Certifying the spin gap of a C₁₀H₁₀ dication with one triangle in the Pariser–Parr–Pople model

The neutral parent is C₁₀H₁₀, with the SMILES [CH2]C([CH2])=C1C=C1C(=C)C=C. Its 10 carbons, numbered in that order, have one π orbital each, and the 10 bonds are 1–2–3, 4–5–6–7–8, 9–10, 2–4, 4–6 and 7–9. The Hamiltonian is H = −t Σ hᵢⱼ + U Σ nᵢ↑nᵢ↓ + Σ Vᵢⱼ(nᵢ − 1)(nⱼ − 1), where hᵢⱼ = Σσ (c†ᵢσ cⱼσ + h.c.) hops along a bond. Here t = 2.4 eV and U = 11.26 eV. The geometry is idealized as flat, with bonds of 1.4 Å, regular rings, radial bonds from the rings and 120° angles in the chains; 1–2–4–5, 4–6–7–9 and 6–7–9–10 are trans. The last sum has each pair of atoms once. At r Å apart, Vᵢⱼ is Ohno's form U/√(1 + (Ur/14.4)²) rounded to 0.01 eV, which at the shortest distances gives 7.59 eV at 1.40 Å, 5.25 eV at 2.425 Å and 4.81 eV at 2.705 Å.

For eight π electrons in this finite lattice model, E(S) is the lowest energy with total spin S. Which spin lies lowest, and by how much?

Bounds are rounded outwards (lower ones down, upper ones up). Gaps and ratios come from the rounded numbers.

The Hückel levels are −5.873, −4.093, −2.993, −1.513, 0, 1.068, 1.791, 2.400, 4.325 and 4.888 eV, so eight free electrons close a shell below a gap of 1.513 eV. Atom by atom, the frontier orbitals are (0.09, 0.06, 0.09, −0.15, −0.18, 0.03, 0.35, 0.56, −0.37, −0.59) at −1.513 eV and (0.71, 0, −0.71, 0, 0, 0, 0, 0, 0, 0) at 0 eV. The table has the first four of the five possible spins.

S | multiplets | free electrons | E(S) ≤ (Lanczos vector)
0 | 13,860 | −28.94 | −20.421
1 | 20,790 | −27.43 | −19.682
2 | 8,250 | −23.37 | −16.769
3 | 1,155 | −17.49 | −12.184

The trial states suggest Δ = E(1) − E(0) ≈ 0.739 eV, but a positive lower bound on Δ needs a lower bound on E(1) above −20.421 eV. We minimize ⟨H⟩ over moments for which ⟨A†B⟩ is a positive semidefinite matrix, and verify the dual solution in interval arithmetic. The sector enters as ⟨A†Z⟩ = 0 for Z = Σnᵢ − 8 and the total Sᶻ − S and S⁺, which annihilate a multiplet's top state. Rung 0 draws A and B from 1, cᵢσ, nᵢ, nᵢ↑nᵢ↓, cᵢ↑cᵢ↓ and the spins Sᵢ, and each later rung adds a family, all together with adjoints, spin-rotated images and i ↔ j.

rung | added | moments | seconds | E(0) ≥ | E(1) ≥ | Δ ≥ | Δ ≤
0 | – | 335 and 615 | 0.6 | −26.343 | −25.369 | −4.948 | 6.661
1 | nᵢ↓cᵢ↑ on the 10 atoms | 470 and 885 | 1.1 | −24.309 | −23.279 | −2.858 | 4.627
2 | c†ᵢσ cⱼσ′ and cᵢσ cⱼσ′ on the 10 bonds | 1009 and 2331 | 12 | −21.778 | −20.707 | −0.286 | 2.096
3 | Sᶻᵢcⱼ↑ + S⁻ᵢcⱼ↓ on the 10 bonds | 1450 and 3219 | 22 | −21.447 | −20.520 | −0.099 | 1.765

No rung proves Δ > 0: the last leaves 0.838 eV between the bounds on E(1), which is 1.1 times the expected gap. The differences of each rung's two lower bounds, 1.030, 1.071 and 0.927 eV from rung 1 on, are only estimates. At rung 1, a rotation-invariant mixture with only ⟨S²⟩ ≥ 2 has 470 moments and gives E(1) ≥ −24.309 eV, a loss of 1.030 eV. Keeping Sᶻ = 1 but dropping the condition on S⁺ gives −23.279 eV, with no loss at these digits.

Some uncertified moments at rung 3, beside the trial states', are:

moment | S = 0, optimum | S = 0, trial | S = 1, optimum | S = 1, trial
⟨Sᶻ₁⟩ | 0.000 | 0.000 | 0.240 | 0.325
⟨Sᶻ₂⟩ | 0.000 | 0.000 | −0.005 | −0.042
⟨Sᶻ₃⟩ | 0.000 | 0.000 | 0.134 | 0.242
⟨Sᶻ₄⟩ | 0.000 | 0.000 | 0.022 | −0.003
⟨Sᶻ₅⟩ | 0.000 | 0.000 | 0.020 | 0.001
⟨Sᶻ₆⟩ | 0.000 | 0.000 | 0.035 | −0.012
⟨Sᶻ₇⟩ | 0.000 | 0.000 | 0.032 | 0.015
⟨Sᶻ₈⟩ | 0.000 | 0.000 | 0.238 | 0.168
⟨h₁₂⟩ | 1.222 | 1.313 | 1.115 | 1.073
⟨h₂₃⟩ | 1.266 | 1.279 | 1.220 | 1.201
⟨h₂₄⟩ | 0.741 | 0.606 | 0.843 | 0.928
⟨h₄₅⟩ | 1.271 | 1.401 | 1.198 | 1.065
⟨h₄₆⟩ | 1.054 | 1.020 | 1.000 | 1.068
⟨h₅₆⟩ | 1.157 | 1.036 | 1.191 | 1.378
⟨h₆₇⟩ | 0.856 | 0.958 | 0.818 | 0.628
⟨h₇₈⟩ | 1.356 | 1.413 | 1.133 | 1.315
electrons per orbital at −2.993 | 1.901 | 1.929 | 1.867 | 1.878
electrons per orbital at −1.513 | 1.548 | 1.817 | 1.056 | 1.011
electrons per orbital at 0.000 | 0.414 | 0.034 | 0.683 | 0.987
electrons per orbital at 1.068 | 0.070 | 0.112 | 0.382 | 0.064

For the plain Hubbard model on the same graph, in units of t, the first rungs give these lower bounds on Δ.

model | E(0) ≤ | E(1) ≤ | difference | rung 1 | rung 2
Hubbard, U = 1t | −10.532 | −10.117 | 0.415 | 0.301 | 0.352
Hubbard, U = 2t | −9.344 | −9.081 | 0.263 | −0.092 | 0.076
Hubbard, U = 4t | −7.748 | −7.661 | 0.087 | −0.717 | −0.378